Hydrogen in a slit ball with a harmonic potential and a Robin wall: local-energy bounds

In atomic units, H = −½∇² − 1/r + 0.03125r² acts in the 3D continuum region r < 4, 0 < φ < 2π, with ∂ψ/∂r = −0.25ψ at r = 4 and ψ = 0 on the flat part of the boundary. The wave function is regular at r = 0. Bound E, the second level with the angular factor (sin θ)^(1/2) sin(φ/2), from both sides. Levels are counted within that sector.

Bounds are rounded outwards (lower ones down, upper ones up). Gaps come from the printed numbers.

The angular factor is an eigenfunction of the angular Laplacian with eigenvalue −3/4. Put r = 4x and write the radial function as r^(1/2) f(x). On 0 < x < 1,
  Hf = [−x f″ − 3f′ − (8 − 16x³)f]/(32x).
The boundary condition is f′(1) = −(3/2)f(1). Any such f with one simple node and a bounded local energy e = Hf/f is the second eigenfunction of H − e, with eigenvalue 0, so E lies between the extremes of e. The node is put at x = 3/5. For e to stay finite, f needs f′(0) = −(8/3)f(0) (the cusp) and f″(3/5) = −5f′(3/5).

Degree 4 allows:
  f = (3 − 5x)(83 − 83x − 27x² + 35x³) = 249 − 664x + 334x² + 240x³ − 175x⁴,
  f′ = −664 + 668x + 720x² − 700x³,
  f″ = 668 + 1440x − 2100x²,
  32x·Hf = 2640x − 6272x² + 6264x³ − 9224x⁴ + 5344x⁵ + 3840x⁶ − 2800x⁷,
  e = (110 − 78x + 131x² − 166x³ − 54x⁴ + 70x⁵)/(332 − 332x − 108x² + 140x³).
Expand both polynomials in x^j(1 − x)^(5 − j):
j | numerator | denominator | ratio
0 | 110 | 332 | 0.331
1 | 472 | 1328 | 0.355
2 | 919 | 1884 | 0.488
3 | 859 | 1144 | 0.751
4 | 245 | 288 | 0.851
5 | 13 | 32 | 0.406
The denominators are positive, so f has no other zero and e is a weighted mean of the ratios. Rows 0 and 4 prove 0.331 ≤ E ≤ 0.851. Subdivision sharpens that to 0.331 ≤ E ≤ 0.687, with e least at x = 0.

The next level in the sector is Δ ≈ 1.24 higher. Polynomials that share a numerical solution's node, near x = 0.5645, are fitted to flatten e about its energy. Checked exactly, they give:
degree | lower | upper | gap/Δ | seconds
6 | 0.513 | 0.555 | 0.034 | 0.02
8 | 0.5271 | 0.5289 | 0.0015 | 0.02
10 | 0.527938 | 0.527979 | 3.3e-5 | 0.03
12 | 0.52795801 | 0.52795869 | 5.5e-7 | 0.03

At E ≈ 0.5280 the eigenfunction's series begins 1 − 2.67x + 0.555x² + 2.71x³ − 0.626x⁴, and f/249 begins 1 − 2.67x + 1.34x² + 0.964x³ − 0.703x⁴. The printed f of degree 4 has ⟨r⟩ ≈ 2.365, against 2.538 for the eigenfunction (both uncertified). Its bounds are 0.29 Δ apart, while its mean energy is only 0.0066 Δ below E (from unrounded values). With the node held at 3/5, the fit of degree 12 gives only 0.37 ≤ E ≤ 0.65, a gap of 0.23 Δ.

Local-energy bounds on the same level as the outer wall moves:
outer wall's r | lower | upper
2.8 | 1.0555 | 1.0556
3.6 | 0.6145 | 0.6146
4 | 0.5279 | 0.5280
5.2 | 0.5086 | 0.5087